Lehmann's and Ritz's bounds from two functions for a hindered plane rotor

(a) A plane rotor has H = −d²/dθ² + V with V = −cos θ + (1/20) cos 2θ + (1/20) cos 3θ, on 2π-periodic functions and in units of its rotational constant. E₀ < E₁ < … are its levels among states even in θ. Enclose E₀ and E₁ with 2 × 2 matrices.
(b) As in (a), with V = −cos θ + (1/10) cos 2θ + (1/20) cos 3θ.
(c) As in (a), with V = −cos θ + cos 2θ + (1/20) cos 3θ.

Bounds, including those on roots, are rounded outwards (lower ones down, upper ones up). Percentage gaps come from the rounded numbers as printed.

(a) With c = cos θ ∈ [−1, 1], V = c³/5 + c²/10 − 23c/20 − 1/20.

Without V, level n is n². Since
  V + 9/10 = c³/5 + c²/10 − 23c/20 + 17/20 = (1 − c)[(1 − c)(c/5 + 1/2) + 7/20] ≥ 0
min–max gives E₂ ≥ 4 − 9/10 = 31/10.

Put K = H − 31/10, and take χ₁ = 1 and χ₂ = c. Then Kχ₁ = c³/5 + c²/10 − 23c/20 − 63/20 and Kχ₂ = c⁴/5 + c³/10 − 23c²/20 − 43c/20. Averaging over the normalized measure, ⟨cⁿ⁺²⟩/⟨cⁿ⟩ = (n + 1)/(n + 2) and odd moments vanish, so ⟨c²⟩ = 1/2, ⟨c⁴⟩ = 3/8, ⟨c⁶⟩ = 5/16 and ⟨c⁸⟩ = 35/128. Then
  A₁₁ = (χ₁, Kχ₁) = ⟨c³/5 + c²/10 − 23c/20 − 63/20⟩ = 1/20 − 63/20 = −31/10
  A₁₂ = (χ₁, Kχ₂) = ⟨c⁴/5 + c³/10 − 23c²/20 − 43c/20⟩ = 3/40 − 23/40 = −1/2
  A₂₂ = (χ₂, Kχ₂) = ⟨c⁵/5 + c⁴/10 − 23c³/20 − 43c²/20⟩ = 3/80 − 43/40 = −83/80
  B₁₁ = (Kχ₁, Kχ₁) = ⟨c⁶/25 + c⁵/25 − 9c⁴/20 − 149c³/100 + 277c²/400 + 1449c/200 + 3969/400⟩ = 1/80 − 27/160 + 277/800 + 3969/400 = 809/80
  B₁₂ = (Kχ₁, Kχ₂) = ⟨c⁷/25 + c⁶/25 − 9c⁵/20 − 129c⁴/100 + 317c³/400 + 1219c²/200 + 2709c/400⟩ = 1/80 − 387/800 + 1219/400 = 2061/800
  B₂₂ = (Kχ₂, Kχ₂) = ⟨c⁸/25 + c⁷/25 − 9c⁶/20 − 109c⁵/100 + 357c⁴/400 + 989c³/200 + 1849c²/400⟩ = 7/640 − 9/64 + 1071/3200 + 1849/800 = 2013/800
and the overlaps are S = [[1, 0], [0, 1/2]]. A is negative definite, with determinant 2373/800.

Write E = 31/10 − s. Ritz's det(A + sS) = 0 is 400s² − 2070s + 2373 = 0, with roots of at least 3.4608 and 1.7141. Lehmann's det(B + sA) = 0 is 1898400s² − 10058140s + 12037449 = 0, with roots of at most 3.4719 and 1.8264. The latter is Ritz's method for 1/K on the vectors Kχ, and gives lower bounds on E₀ and E₁, since K has no third negative level.

So −0.3719 ≤ E₀ ≤ −0.3608 and 1.2736 ≤ E₁ ≤ 1.3859, gaps of 0.66% and 6.7% of the numerical spacing. The uncertified numerical values are −0.36885 and 1.31375.

(b) With c = cos θ ∈ [−1, 1], V = c³/5 + c²/5 − 23c/20 − 1/10.

Without V, level n is n². Since
  V + 7/8 = c³/5 + c²/5 − 23c/20 + 31/40 = (1 − c)[(1 − c)(c/5 + 3/5) + 3/20] + 1/40 ≥ 0
min–max gives E₂ ≥ 4 − 7/8 = 25/8.

Put K = H − 25/8, and take χ₁ = 1 and χ₂ = c. Then Kχ₁ = c³/5 + c²/5 − 23c/20 − 129/40 and Kχ₂ = c⁴/5 + c³/5 − 23c²/20 − 89c/40. Averaging over the normalized measure, ⟨cⁿ⁺²⟩/⟨cⁿ⟩ = (n + 1)/(n + 2) and odd moments vanish, so ⟨c²⟩ = 1/2, ⟨c⁴⟩ = 3/8, ⟨c⁶⟩ = 5/16 and ⟨c⁸⟩ = 35/128. Then
  A₁₁ = (χ₁, Kχ₁) = ⟨c³/5 + c²/5 − 23c/20 − 129/40⟩ = 1/10 − 129/40 = −25/8
  A₁₂ = (χ₁, Kχ₂) = ⟨c⁴/5 + c³/5 − 23c²/20 − 89c/40⟩ = 3/40 − 23/40 = −1/2
  A₂₂ = (χ₂, Kχ₂) = ⟨c⁵/5 + c⁴/5 − 23c³/20 − 89c²/40⟩ = 3/40 − 89/80 = −83/80
  B₁₁ = (Kχ₁, Kχ₁) = ⟨c⁶/25 + 2c⁵/25 − 21c⁴/50 − 7c³/4 + 13c²/400 + 2967c/400 + 16641/1600⟩ = 1/80 − 63/400 + 13/800 + 16641/1600 = 3287/320
  B₁₂ = (Kχ₁, Kχ₂) = ⟨c⁷/25 + 2c⁶/25 − 21c⁵/50 − 31c⁴/20 + 93c³/400 + 2507c²/400 + 11481c/1600⟩ = 1/40 − 93/160 + 2507/800 = 1031/400
  B₂₂ = (Kχ₂, Kχ₂) = ⟨c⁸/25 + 2c⁷/25 − 21c⁶/50 − 27c⁵/20 + 173c⁴/400 + 2047c³/400 + 7921c²/1600⟩ = 7/640 − 21/160 + 519/3200 + 7921/3200 = 1611/640
and the overlaps are S = [[1, 0], [0, 1/2]]. A is negative definite, with determinant 383/128.

Write E = 25/8 − s. Ritz's det(A + sS) = 0 is 320s² − 1664s + 1915 = 0, with roots of at least 3.4806 and 1.7193. Lehmann's det(B + sA) = 0 is 15320000s² − 81642400s + 98369173 = 0, with roots of at most 3.4886 and 1.8406.

So −0.3636 ≤ E₀ ≤ −0.3556 and 1.2844 ≤ E₁ ≤ 1.4057, gaps of 0.47% and 7.2% of the numerical spacing. The uncertified numerical values are −0.36118 and 1.32775.

(c) With c = cos θ ∈ [−1, 1], V = c³/5 + 2c² − 23c/20 − 1.

Without V, level n is n². Since
  V + 6/5 = c³/5 + 2c² − 23c/20 + 1/5 = (529/320)(c − 8/23)² + c²(c/5 + 111/320) ≥ 0
min–max gives E₂ ≥ 4 − 6/5 = 14/5.

Put K = H − 14/5, and take χ₁ = 1 and χ₂ = c. Then Kχ₁ = c³/5 + 2c² − 23c/20 − 19/5 and Kχ₂ = c⁴/5 + 2c³ − 23c²/20 − 14c/5. Averaging over the normalized measure, ⟨cⁿ⁺²⟩/⟨cⁿ⟩ = (n + 1)/(n + 2) and odd moments vanish, so ⟨c²⟩ = 1/2, ⟨c⁴⟩ = 3/8, ⟨c⁶⟩ = 5/16 and ⟨c⁸⟩ = 35/128. Then
  A₁₁ = (χ₁, Kχ₁) = ⟨c³/5 + 2c² − 23c/20 − 19/5⟩ = 1 − 19/5 = −14/5
  A₁₂ = (χ₁, Kχ₂) = ⟨c⁴/5 + 2c³ − 23c²/20 − 14c/5⟩ = 3/40 − 23/40 = −1/2
  A₂₂ = (χ₂, Kχ₂) = ⟨c⁵/5 + 2c⁴ − 23c³/20 − 14c²/5⟩ = 3/4 − 7/5 = −13/20
  B₁₁ = (Kχ₁, Kχ₁) = ⟨c⁶/25 + 4c⁵/5 + 177c⁴/50 − 153c³/25 − 5551c²/400 + 437c/50 + 361/25⟩ = 1/80 + 531/400 − 5551/800 + 361/25 = 7073/800
  B₁₂ = (Kχ₁, Kχ₂) = ⟨c⁷/25 + 4c⁶/5 + 177c⁵/50 − 148c⁴/25 − 4751c³/400 + 759c²/100 + 266c/25⟩ = 1/4 − 111/50 + 759/200 = 73/40
  B₂₂ = (Kχ₂, Kχ₂) = ⟨c⁸/25 + 4c⁷/5 + 177c⁶/50 − 143c⁵/25 − 3951c⁴/400 + 161c³/25 + 196c²/25⟩ = 7/640 + 177/160 − 11853/3200 + 98/25 = 2133/1600
and the overlaps are S = [[1, 0], [0, 1/2]]. A is negative definite, with determinant 157/100.

Write E = 14/5 − s. Ritz's det(A + sS) = 0 is 50s² − 205s + 157 = 0, with roots of at least 3.08 and 1.019. Lehmann's det(B + sA) = 0 is 2009600s² − 9797840s + 10823509 = 0, with roots of at most 3.184 and 1.692.

So −0.384 ≤ E₀ ≤ −0.280 and 1.108 ≤ E₁ ≤ 1.781, gaps of 5.4% and 35% of the numerical spacing. The uncertified numerical values are −0.3446 and 1.5706.